A waveguide of width 3 with two bulges

x | 0 | 2 | 8 | 10 | 12 | 16 | 17 | 18 | 19 | 21 | 24 | 27 | 29
ceiling | 3 | 1 | 0 | 0 | −3 | −2 | −1 | 0 | 3 | 1 | 0 | −1 | −5
floor | 0 | 0 | −2 | −3 | −4 | −3 | −5 | −4 | −3 | −4 | −5 | −7 | −8

Two hard walls run straight between these heights, and level beyond them. Bound the eigenvalues λₙ of −∇² below the continuum.

Bounds are rounded outwards (lower ones down, upper ones up), and all levels with the potential V are rounded down. Gaps and percentages come from the printed numbers, and those over 300% keep two significant digits.

The continuum's edge is π²/9 = 1.096623. A cross-section of width w costs at least V = π²/w², so the lowest level of −f″ + Vf is a lower bound. Trial states f(x) times the local transverse ground state instead see W = V + (π²(a² + ab + b²)/3 + (a − b)²/4)/w², where a and b are the floor's and ceiling's slopes. So every level of −f″ + Wf is an upper bound (Born–Huang).

x | w | a, b | Ww²
0 to 2 | 3 to 1 | 0, −1 | 4π²/3 + 1/4 = 13.41
2 to 8 | 1 to 2 | −1/3, −1/6 | 115π²/108 + 1/144 = 10.52
8 to 10 | 2 to 3 | −1/2, 0 | 13π²/12 + 1/16 = 10.75
10 to 12 | 3 to 1 | −1/2, −3/2 | 25π²/12 + 1/4 = 20.81
12 to 16 | 1 | 1/4, 1/4 | 17π²/16 = 10.49
16 to 17 | 1 to 4 | −2, 1 | 2π² + 9/4 = 21.99
17 to 18 | 4 | 1, 1 | 2π² = 19.74
18 to 19 | 4 to 6 | 1, 3 | 16π²/3 + 1 = 53.64
19 to 21 | 6 to 5 | −1/2, −1 | 19π²/12 + 1/16 = 15.69
21 to 24 | 5 | −1/3, −1/3 | 10π²/9 = 10.97
24 to 27 | 5 to 6 | −2/3, −1/3 | 34π²/27 + 1/36 = 12.46
27 to 29 | 6 to 3 | −1/2, −2 | 11π²/4 + 9/16 = 27.70

At the energy edge − κ², the solution that decays on the left starts with f′/f = κ. By Sturm, a level lies lower exactly if f has a node or ends with f′/f < −κ. In unit steps, integrate with each step's least V at κ = 0.84, and with its largest W at κ = 0.72. The integration carries unrounded values.

to x | w there | least V | f′/f | largest W | f′/f
1 | 2 | 1.097 | 0.840 | 3.352 | 1.619
2 | 1 | 2.467 | 1.399 | 13.409 | 3.580
3 | 7/6 | 7.251 | 2.611 | 10.516 | 3.153
4 | 4/3 | 5.552 | 2.275 | 7.726 | 2.676
5 | 3/2 | 4.386 | 2.004 | 5.915 | 2.314
6 | 5/3 | 3.553 | 1.784 | 4.674 | 2.029
7 | 11/6 | 2.936 | 1.603 | 3.786 | 1.797
8 | 2 | 2.467 | 1.450 | 3.129 | 1.605
9 | 5/2 | 1.579 | 1.125 | 2.689 | 1.461
10 | 3 | 1.097 | 0.887 | 1.721 | 1.109
11 | 2 | 1.097 | 0.849 | 5.203 | 2.132
12 | 1 | 2.467 | 1.400 | 20.812 | 4.5
13 | 1 | 9.870 | 3.074 | 10.486 | 3.150
14 | 1 | 9.870 | 3.079 | 10.486 | 3.148
15 | 1 | 9.870 | 3.079 | 10.486 | 3.148
16 | 1 | 9.870 | 3.079 | 10.486 | 3.148
17 | 4 | 0.617 | 0.851 | 21.989 | 4.6
18 | 4 | 0.617 | 0.592 | 1.234 | 1.071
19 | 6 | 0.274 | 0.291 | 3.352 | 1.640
20 | 11/2 | 0.274 | 0.130 | 0.519 | 0.591
21 | 5 | 0.326 | 0.056 | 0.628 | 0.404
22 | 5 | 0.395 | 0.057 | 0.439 | 0.181
23 | 5 | 0.395 | 0.057 | 0.439 | 0.029
24 | 5 | 0.395 | 0.058 | 0.439 | −0.114
25 | 16/3 | 0.347 | 0.012 | 0.498 | −0.222
26 | 17/3 | 0.307 | −0.073 | 0.438 | −0.482
27 | 6 | 0.274 | −0.210 | 0.388 | −1.411
28 | 9/2 | 0.274 | −0.425 | 1.368 | node
29 | 3 | 0.487 | −0.564 | 3.078 | –

The first ends above −0.84 with no node, so no level is below 0.3910. The second has a node, so λ₁ ≤ 0.5783. These and finer steps give these levels, where with V only the first is a bound:

step | levels with V | with W
1 | 0.3951, 0.5209, 0.7965, 1.09469 | 0.5696, 0.9030
1/4 | 0.4133, 0.5549, 0.8401 | 0.5503, 0.8465
1/32 | 0.4193, 0.5671, 0.8565 | 0.5448, 0.8323

Cutting off a lead 1.5 widths down with a Robin wall of coefficient κ leaves a tail that costs at least its threshold minus κ². So λₙ is at least the smaller of that and the cut region's n-th level, which finite elements bound by Lehmann–Goerisch. The same functions, with tails that decay at the rate κ, give upper bounds. Binding is the edge minus the upper bound.

n | κ | lower | upper | binding/edge | gap/binding
1 | 0.7613 | 0.516922 | 0.516924 | 52.9% | 0.00035%
2 | 0.6006 | 0.735815 | 0.735820 | 32.9% | 0.0014%
3 | 0.2265 | 1.04525 | 1.04528 | 4.68% | 0.058%

Neumann cuts at x = 0 and 29 leave level 4 at or above 1.308, so exactly three levels lie below the edge. Of the binding energies of the first three, in steps of 1/32, V gives 117%, 147% and 470%, and W gives 95%, 73% and nothing.